Two electrons on a 3-sphere, between two solvable couplings

Two electrons on the surface of a 3-sphere in ℝ⁴ have H = −½(∇₁² + ∇₂²) + V, with V = 15/r along the chord r, for unit radius. For a radius of 15 bohr the energy is E/225 hartree. E is the lowest level of symmetry ³Pᵉ, whose states are functions of r times x₁y₂ − x₂y₁.

Bounds are rounded outwards (lower ones down, upper ones up), and λ's fraction of the way between the solvable couplings is rounded down. Relative errors come from the printed numbers.

Write the state as f(r) times the free state with orbital momenta 1 and 1. On f, H = 3 + K + V, and means ⟨…⟩ have the weight r⁴(4 − r²)^(3/2) on [0, 2]. Here Krᵏ = ¼k(k + 8) rᵏ − k(k + 3) rᵏ⁻². With V = λ/r and ε = E − 3, f = Σcₖrᵏ needs k(k + 3)cₖ = λcₖ₋₁ + [¼(k − 2)(k + 6) − ε]cₖ₋₂, with c₀ = 1.

To end at degree 3 the series needs ε = 33/4, and then c₁ = (1/4)λ, c₂ = −33/40 + (1/40)λ², c₃ = −(31/240)λ + (1/720)λ³ and c₄ = 429/4480 − (101/13440)λ² + (1/20160)λ⁴. The largest zero of c₄, λ² = 303/4 + √(60921/16), λ ≈ 11.724140, gives the nodeless ground state f ≈ 1 + 2.931r + 2.611r² + 0.7239r³.

To end at degree 4 the series needs ε = 12, and then c₁ = (1/4)λ, c₂ = −6/5 + (1/40)λ², c₃ = −(97/480)λ + (1/720)λ³, c₄ = 3/10 − (181/13440)λ² + (1/20160)λ⁴ and c₅ = (677/25600)λ − (251/537600)λ³ + (1/806400)λ⁵. The largest zero of c₅, λ² = 753/4 + √(225801/16), λ ≈ 17.522737, gives likewise f ≈ 1 + 4.381r + 6.476r² + 3.932r³ + 0.8414r⁴.

ε(λ) is concave, being a minimum of linear functions, and λ = 15 lies at least 0.56494 of the way from 11.724140 to 17.522737, so ε ≥ 33/4 + 0.56494 × 15/4 ≥ 10.368. The two exact states, used as trial states, give the tangents 33/4 + 3.27586 × 0.6588523 ≤ 10.409 and 12 − 2.522737 × 0.6362198 ≤ 10.395, whose slopes are their means of 1/r.

At λ = 15 itself, take ε = 10.27, the best from a scan, and stop at degree 4, working with exact coefficients and rounding only for display:
f ≈ 1 + 3.75r + 4.598r² + 2.1608r³ + 0.29218r⁴
(K + V − 10.27)f ≈ 0.01782r³ + 0.5055r⁴.
Both are positive, so Barta gives ε ≥ 10.27.
With 11.25 and degree 3:
f ≈ 1 + 3.75r + 4.5r² + 1.875r³
(K + V − 11.25)f ≈ −5.625r³.
Their signs differ everywhere, so the mean energy is lower and ε ≤ 11.25.

⟨Krᵏ⟩ = 0 and ⟨r⟩ = μ = (4096/945)/π ≈ 1.379680 give ⟨r²⟩ = 2, ⟨r³⟩ = (24/11)μ, ⟨r⁴⟩ = 14/3, ⟨r⁵⟩ = (768/143)μ, ⟨r⁶⟩ = 12, ⟨r⁷⟩ = (2048/143)μ and ⟨r⁸⟩ = 33. So Barta's unrounded f has ⟨f²⟩ ≈ 631.21, mean 10.27 + 0.1145204 and variance 0.0008126. The series ends at degree 5 with one change of sign at λ ≈ 13.82, where the second level is therefore at least 65/4, and it rises with λ, so Temple subtracts 0.0008126/(65/4 − 10.3845204).

Against the estimate ε ≈ 10.38440006 from 14 powers:
method | ε | relative error
chord | ≥ 10.368 | 0.16%
series of degree 4 | ≥ 10.27 | 1.1%
Temple | ≥ 10.384381 | 0.00018%
better tangent | ≤ 10.395 | 0.10%
series of degree 3 | ≤ 11.25 | 8.3%
mean of Barta's f | ≤ 10.38453 | 0.0013%
Hence 13.384381 ≤ E ≤ 13.38453.